A stack of four layers of electrons

Fermions with the Coulomb interaction fill parallel planes, each with density 1/(πr_s²) and a neutralizing background in that plane, with no tunnelling. In Hartree units, we bound the ground-state energy per particle, ε, for d = 20, 50 and 80.

Layer | Height z | Charge | r_s | Flavours | Principal masses
1 | 0 | −1 | 30 | 2 | 5, 25
2 | d | −1 | 30 | 1 | 1
3 | 2d | −1 | 80 | 4 | 1
4 | 3d | −1 | 30 | 2 | 2

Bounds on ε are rounded outwards (lower ones down, upper ones up). Gaps and the trial's gain come from the printed numbers.

A layer with ν flavours has kinetic energy at least t = 1/(ν m r_s²), and its Fermi sea has the exchange energy −8/(3π√ν r_s), with m the masses' geometric mean and exchange reduced by the ellipse. From above, each layer is independently a sea, a polarized sea or a crystal (a polarized determinant of Gaussians on a triangular lattice). Let x be its share of the particles.

Layer | Share x | t | Exchange | Best state | Kinetic | Potential
1 | 64/201 | 0.0000497 | −0.0192 | crystal | 0.000961 | −0.03592
2 | 64/201 | 0.001111 | −0.0283 | crystal | 0.00308 | −0.03426
3 | 9/201 | 0.0000391 | −0.00531 | crystal | 0.000704 | −0.01325
4 | 64/201 | 0.000278 | −0.0200 | crystal | 0.00212 | −0.03502
So Σxt = 0.000460 and ε ≤ −0.0320.

From below (Onsager, Lieb–Narnhofer), smear each charge of layer i, and its background, over a ball of radius Rᵢ, and let zᵢⱼ be the layers' distances. By Newton's theorem that can only lower repulsion. The smeared energy is positive, once the self-energies 3x/(5R) are added. A sheet's potential is −2πn|z|, so unsmearing the backgrounds costs xᵢ⟨|zᵢⱼ + h − h′| − zᵢⱼ⟩/r_s,j² for each ordered pair of layers, h and h′ being heights in their balls. Within a layer that's 18xR/(35r_s²). For hollow shells 3/5 and 18/35 become 1/2 and 2/3.

d = 20 | 1 | 2 | 3 | 4
R | 26 | 26 | 29 | 30
R/r_s | 0.87 | 0.87 | 0.36 | 1.0
self-energy | 0.007348 | 0.007348 | 0.000926 | 0.006368
own background | 0.004731 | 0.004731 | 0.000104 | 0.005458
The overlap 1–2 (26 + 26 > 20) costs 0.001219, 3–4 (29 + 30 > 20) costs 0.000267, 2–3 (26 + 29 > 20) costs 0.000211, 2–4 (26 + 30 > 40) costs 0.000037 and 1–3 (26 + 29 > 40) costs 0.000004. So ε ≥ 0.000460 − 0.021990 − 0.015024 − 0.001738, which certifies −0.0383.

d = 50 | 1 | 2 | 3 | 4
R | 32 | 32 | 49 | 32
R/r_s | 1.1 | 1.1 | 0.61 | 1.1
self-energy | 0.005970 | 0.005970 | 0.000548 | 0.005970
own background | 0.005822 | 0.005822 | 0.000176 | 0.005822
The overlap 2–3 (32 + 49 > 50) costs 0.000032, 3–4 (49 + 32 > 50) costs 0.000032 and 1–2 (32 + 32 > 50) costs 0.000012. So ε ≥ 0.000460 − 0.018458 − 0.017642 − 0.000076, which certifies −0.0358.

d = 80 | 1 | 2 | 3 | 4
R | 32 | 32 | 72 | 32
R/r_s | 1.1 | 1.1 | 0.90 | 1.1
self-energy | 0.005970 | 0.005970 | 0.000373 | 0.005970
own background | 0.005822 | 0.005822 | 0.000259 | 0.005822
The overlap 2–3 (32 + 72 > 80) costs 0.000005 and 3–4 (72 + 32 > 80) costs 0.000005. So ε ≥ 0.000460 − 0.018283 − 0.017725 − 0.000010, which certifies −0.0356.

ε ≥ | d = 20 | d = 50 | d = 80
equal shells | −0.0402 (R = 22) | −0.0373 (R = 26) | −0.0373 (R = 27)
unequal shells | −0.0400 | −0.0372 | −0.0370
unequal balls | −0.0383 | −0.0358 | −0.0356
best gap/0.0325, the trial's gain over Σxt | 19% | 12% | 11%